Bound states of a network with four attractive vertices and four leads

The wires are AB, AC, BC, CD, CE, EF, EG, FI, GH, HJ, JK, KL of length 1. Half-infinite leads start at B, D, F and K. A continuous ψ has the energy ∫ψ′² + Σαψ(vertex)², with α = −1 at A and C; α = −1/2 at D and L; α = 0 at B, E and K; α = 1 at F, G and I; α = 2 at H and J. Count the levels λ = −κ² below the continuum, and bound them.

Bounds on λ and κ are rounded outwards (lower ones down, upper ones up), and for the supersolution κ coth κℓ is rounded down and κ/sinh κℓ up. Percentages and factors come from the printed bounds, and are rounded up.

For given vertex values, named after the vertices, the least energy is approached with ψ linear on the wires and nearly constant on the leads:

A² + 2B² + 3C² + D²/2 + 3E² + 3F² + 3G² + 4H² + 2I² + 4J² + 2K² + L²/2 − 2AB − 2AC − 2BC − 2CD − 2CE − 2EF − 2EG − 2FI − 2GH − 2HJ − 2JK − 2KL
= (1/2)(D − 2C)² + 2(I − F/2)² + (5/2)(F − 2E/5)² + (1/2)(L − 2K)² + (A − B − C)² + (B − 2C)² − 4(C + E/4)² + (57/20)(E − 20G/57)² + (151/57)(G − 57H/151)² + (547/151)(H − 151J/547)² + (2037/547)(J − 547K/2037)² − (547/2037)K².

With two negative squares, there are exactly two negative levels.

Cutting every wire at its midpoint lowers all levels, and forcing ψ = 0 at a vertex's neighbours raises the lowest. Either way, each attractive vertex is left at the centre of a star, whose κ solves one equation.

vertex | cut star | pinned star
A | κ[2 tanh(κ/2)] = 1, κ ≤ 1.044 | unbound: Σ1/ℓ = 2 ≥ 1
C | κ[4 tanh(κ/2)] = 1, κ ≤ 0.723 | unbound: Σ1/ℓ = 4 ≥ 1
D | κ[1 + tanh(κ/2)] = 1/2, κ ≤ 0.416 | unbound: Σ1/ℓ = 1 ≥ 1/2
L | κ[tanh(κ/2)] = 1/2, κ ≤ 1.044 | unbound: Σ1/ℓ = 1 ≥ 1/2

So λ₁ ≥ −1.09. No pinned star binds, though the network does.

For given vertex values, the least energy plus κ²∫ψ² is a quadratic form. Its matrix Q has the diagonal α + κ×(leads) + Σκ coth κℓ and the off-diagonals −κ/sinh κℓ. At κ = 0.55, (κ coth κℓ, κ/sinh κℓ) is (1.098, 0.952) for ℓ = 1. Rounded down and applied to (110, 64, 74, 62, 27, 8, 9, 3, 4, 2, 3, 5), Q gives

A: 1.196×110 − 0.952×(64 + 74) = 0.184
B: 2.746×64 − 0.952×(110 + 74) = 0.576
C: 3.392×74 − 0.952×(110 + 64 + 62 + 27) = 0.632
D: 1.148×62 − 0.952×74 = 0.728
E: 3.294×27 − 0.952×(74 + 8 + 9) = 2.306
F: 3.746×8 − 0.952×(27 + 4) = 0.456
G: 3.196×9 − 0.952×(27 + 3) = 0.204
H: 4.196×3 − 0.952×(9 + 2) = 2.116
I: 2.098×4 − 0.952×8 = 0.776
J: 4.196×2 − 0.952×(3 + 3) = 2.68
K: 2.746×3 − 0.952×(2 + 5) = 1.574
L: 0.598×5 − 0.952×3 = 0.134

Such a positive vector with no negative row (a supersolution) makes Q positive semidefinite, so λ₁ ≥ −0.3025. In general Q has one negative pivot for each level below −κ². Take the pivots from A to L.

At κ = 0.542 they are 1.19, 1.97, 1.13, 0.338, 0.589, 2.19, 0.572, 2.61, 0.427, 3.46, 2.47, 0.229, and at 0.541 the negative one is H's −12, so −0.2938 ≤ λ₁ ≤ −0.2926.
At κ = 0.18 they are 1.02, 1.23, −1.05, 1.63, 3.43, 2.91, 2.70, 3.66, 1.67, 3.75, 1.94, 0.00027, and at 0.179 the negative ones are C's −1.1 and L's −0.00025, so −0.03240 ≤ λ₂ ≤ −0.03204.

Against those upper bounds, κ² of the deepest cut stars overstates the binding energies by at most a factor of 3.8 and a factor of 35, and the supersolution, with κ set just above the numerical ground state's, overstates the first by at most 3.4%.